The minimal polynomial of seven Pauli strings on two qubits

Each site has a spin ½ with Pauli matrices X, Y, Z, and a string is a product of these. Without writing a matrix, find the lowest eigenvalue E₀ of
  (a) H = −X₁ − 3Z₂ − 3X₁X₂ − Z₁X₂ + Y₁X₂ − X₁Z₂ − 3Z₁Z₂
  (b) H = −X₁ − Z₂ + X₁X₂ + Z₁X₂ + Y₁X₂ − X₁Z₂ − Z₁Z₂
  (c) H = X₁ + Z₂ − X₁X₂ + Z₁X₂ + Y₁X₂ + X₁Z₂ + Z₁Z₂

Bounds are rounded outwards (lower ones down, upper ones up). Percentages come from the rounded numbers as printed, and are rounded up.

(a) In H², only commuting pairs leave cross terms:
  2(−X₁)(−3Z₂) = 6X₁Z₂
  2(−X₁)(−3X₁X₂) = 6X₂
  2(−X₁)(−X₁Z₂) = 2Z₂
  2(−3Z₂)(−X₁Z₂) = 6X₁
  2(−3Z₂)(−3Z₁Z₂) = 18Z₁
  2(−3X₁X₂)(−3Z₁Z₂) = −18Y₁Y₂
  2(−Z₁X₂)(−X₁Z₂) = 2Y₁Y₂
  2(Y₁X₂)(−X₁Z₂) = 2Z₁Y₂
  2(Y₁X₂)(−3Z₁Z₂) = −6X₁Y₂
Multiplying on,
  H² = 31 + 6X₁Z₂ + 6X₂ + 2Z₂ − 6X₁Y₂ + 2Z₁Y₂ − 16Y₁Y₂ + 6X₁ + 18Z₁
  H³ = −18 − 69X₁ − 159Z₂ − 147X₁X₂ − 15Z₁X₂ + 51Y₁X₂ − 37X₁Z₂ − 201Z₁Z₂ + 6Y₂ − 6Y₁Y₂ − 6Z₁Y₂ + 6Y₁ − 12Z₁ − 12Y₁Z₂ − 36X₂
  H⁴ = 1693 + 396X₁Z₂ + 372X₂ − 24Y₁X₂ + 24Z₁X₂ + 196Z₂ − 372X₁Y₂ + 124Z₁Y₂ − 992Y₁Y₂ + 396X₁ + 1116Z₁ + 72Z₁Z₂ + 72X₁X₂

Try H⁴ = a + bH + cH² + dH³. Four of the coefficients require
  X₁Y₂: −6c = −372
  Y₂: 6d = 0
  X₁X₂: −3b − 147d = 72
  constant: a + 31c − 18d = 1693
The only solution is a = −229, b = −24, c = 62, d = 0, and it fits every string. No lower degree works, so the eigenvalues are exactly the roots of x⁴ − 62x² + 24x + 229. At x = −7.84 − u, it is u⁴ + 31.36u³ + 306.7936u² + 931.40…u + 7.99…, which has no zero for u ≥ 0, and at x = −7.83 it has the other sign, about −1.29. So the lowest root lies between −7.84 and −7.83.

For comparison, start from the state with Z₁ = Z₂ = 1. With c = cos θ and s = sin θ, U = exp(iθG/2) has U†PU = cP + i·sPG if P anticommutes with G. Apply U in turn for
  G = X₁Y₂, c₁ = 21/29, s₁ = −20/29
  G = Y₁Z₂, c₂ = 15/17, s₂ = −8/17
  G = Y₁Y₂, c₃ = 24/25, s₃ = 7/25
Only products of the fixed strings have nonzero means in the starting state, so ⟨X₁⟩ = −s₂c₃ = 192/425, ⟨Z₂⟩ = c₁c₃ = 504/725, ⟨X₁X₂⟩ = −s₁ = 20/29, ⟨Z₁X₂⟩ = 0, ⟨Y₁X₂⟩ = −c₁s₃ = −147/725, ⟨X₁Z₂⟩ = −c₁s₂ = 168/493, ⟨Z₁Z₂⟩ = c₂ = 15/17. This gives ⟨H⟩ = −192/425 − 3·(504/725) − 3·(20/29) − 147/725 − 168/493 − 3·(15/17) ≤ −7.7968. So −7.84 ≤ E₀ ≤ −7.83, and that state misses at most 0.56% of E₀.

(b) The cross terms are
  2(−X₁)(−Z₂) = 2X₁Z₂
  2(−X₁)(X₁X₂) = −2X₂
  2(−X₁)(−X₁Z₂) = 2Z₂
  2(−Z₂)(−X₁Z₂) = 2X₁
  2(−Z₂)(−Z₁Z₂) = 2Z₁
  2(X₁X₂)(−Z₁Z₂) = 2Y₁Y₂
  2(Z₁X₂)(−X₁Z₂) = −2Y₁Y₂
  2(Y₁X₂)(−X₁Z₂) = 2Z₁Y₂
  2(Y₁X₂)(−Z₁Z₂) = −2X₁Y₂
Multiplying on,
  H² = 7 + 2X₁Z₂ − 2X₂ + 2Z₂ − 2X₁Y₂ + 2Z₁Y₂ + 2X₁ + 2Z₁
  H³ = −6 − 13X₁ − 13Z₂ + 9X₁X₂ + 7Z₁X₂ + 11Y₁X₂ − 13X₁Z₂ − 11Z₁Z₂ + 2Y₂ + 2Y₁Y₂ − 2Z₁Y₂ − 2Y₁ − 4Z₁ + 4Y₁Z₂ + 4X₂
  H⁴ = 77 + 36X₁Z₂ − 28X₂ − 8Y₁X₂ − 8Z₁X₂ + 36Z₂ − 28X₁Y₂ + 28Z₁Y₂ + 36X₁ + 28Z₁ + 8Z₁Z₂ − 8X₁X₂

Try H⁴ = a + bH + cH² + dH³. Four of the coefficients require
  X₁Y₂: −2c = −28
  Y₂: 2d = 0
  X₁X₂: b + 9d = −8
  constant: a + 7c − 6d = 77
The only solution is a = −21, b = −8, c = 14, d = 0, which fits every string and gives x⁴ − 14x² + 8x + 21 = (x − 3)(x + 1)(x² + 2x − 7). The lowest root is −1 − 2√2 ≈ −3.8284.

Dividing out that root leaves q(x) = x³ + (−1 − 2√2)x² + (−5 + 4√2)x − 3 + 6√2, with q(E₀) = −64 − 32√2, and the projector on the lowest level is
  q(H)/q(E₀) = (1/4)[1 + (1/4 + 3√2/8)X₁ + (1/4 + 3√2/8)Z₂ − (√2/4)X₁X₂ + (1/4 − 3√2/8)Z₁X₂ + (−1/4 − √2/8)Y₁X₂ + (1/4 + 3√2/8)X₁Z₂ + (1/4 + √2/8)Z₁Z₂ + (−1/4 − √2/8)X₂ + (1/4 − 3√2/8)X₁Y₂ + (√2/4)Z₁Y₂ + (1/4 + √2/8)Z₁ + (−1/4 + √2/8)Y₂ + (−1/4 + √2/8)Y₁Y₂ + (1/4 − √2/8)Y₁ + (−1/2 + √2/4)Y₁Z₂].
Its trace is 4·(1/4) = 1, the number of ground states, and each coefficient in the bracket is that string's mean over them. As a check, ⟨H⟩ = −1/4 − 3√2/8 − 1/4 − 3√2/8 − √2/4 + 1/4 − 3√2/8 − 1/4 − √2/8 − 1/4 − 3√2/8 − 1/4 − √2/8 = −1 − 2√2.

(c) The cross terms are
  2(X₁)(Z₂) = 2X₁Z₂
  2(X₁)(−X₁X₂) = −2X₂
  2(X₁)(X₁Z₂) = 2Z₂
  2(Z₂)(X₁Z₂) = 2X₁
  2(Z₂)(Z₁Z₂) = 2Z₁
  2(−X₁X₂)(Z₁Z₂) = 2Y₁Y₂
  2(Z₁X₂)(X₁Z₂) = 2Y₁Y₂
  2(Y₁X₂)(X₁Z₂) = −2Z₁Y₂
  2(Y₁X₂)(Z₁Z₂) = 2X₁Y₂
Multiplying on,
  H² = 7 + 2X₁Z₂ − 2X₂ + 2Z₂ + 2X₁Y₂ − 2Z₁Y₂ + 4Y₁Y₂ + 2X₁ + 2Z₁
  H³ = 6 + 13X₁ + 13Z₂ − 13X₁X₂ + 11Z₁X₂ + 11Y₁X₂ + 17X₁Z₂ + 15Z₁Z₂ + 2Y₂ + 2Y₁Y₂ − 2Z₁Y₂ − 2Y₁
  H⁴ = 93 + 36X₁Z₂ − 28X₂ + 8Y₁X₂ + 8Z₁X₂ + 36Z₂ + 28X₁Y₂ − 28Z₁Y₂ + 56Y₁Y₂ + 36X₁ + 28Z₁ + 8Z₁Z₂ − 8X₁X₂

Try H⁴ = a + bH + cH² + dH³. Four of the coefficients require
  X₂: −2c = −28
  Y₂: 2d = 0
  X₁X₂: −b − 13d = −8
  constant: a + 7c + 6d = 93
The only solution is a = −5, b = 8, c = 14, d = 0, which fits every string and gives x⁴ − 14x² − 8x + 5 = (x + 1)(x³ − x² − 13x + 5). At x = −3.35 − u, x³ − x² − 13x + 5 is −(u³ + 11.05u² + 27.3675u + 0.267…), and at x = −3.34 it is about 0.0047. The factor x + 1 vanishes at −1. So the lowest root lies between −3.35 and −3.34.

For comparison, take the state (unnormalized, with Z = 1 on ↑):
  (2 − i)|↑↑⟩ − 5|↑↓⟩ + (−3 + 2i)|↓↑⟩ − |↓↓⟩ on sites 1 and 2, with ⟨X₁⟩ = −3/22, ⟨Z₂⟩ = −2/11, ⟨X₁X₂⟩ = 13/22, ⟨X₁Z₂⟩ = ⟨Z₁X₂⟩ = −13/22, ⟨Y₁X₂⟩ = −1/2, ⟨Z₁Z₂⟩ = −8/11
This gives ⟨H⟩ = −3/22 − 2/11 − 13/22 − 13/22 − 1/2 − 13/22 − 8/11 = −73/22 ≤ −3.3181. So −3.35 ≤ E₀ ≤ −3.34, and that state misses at most 0.96% of E₀.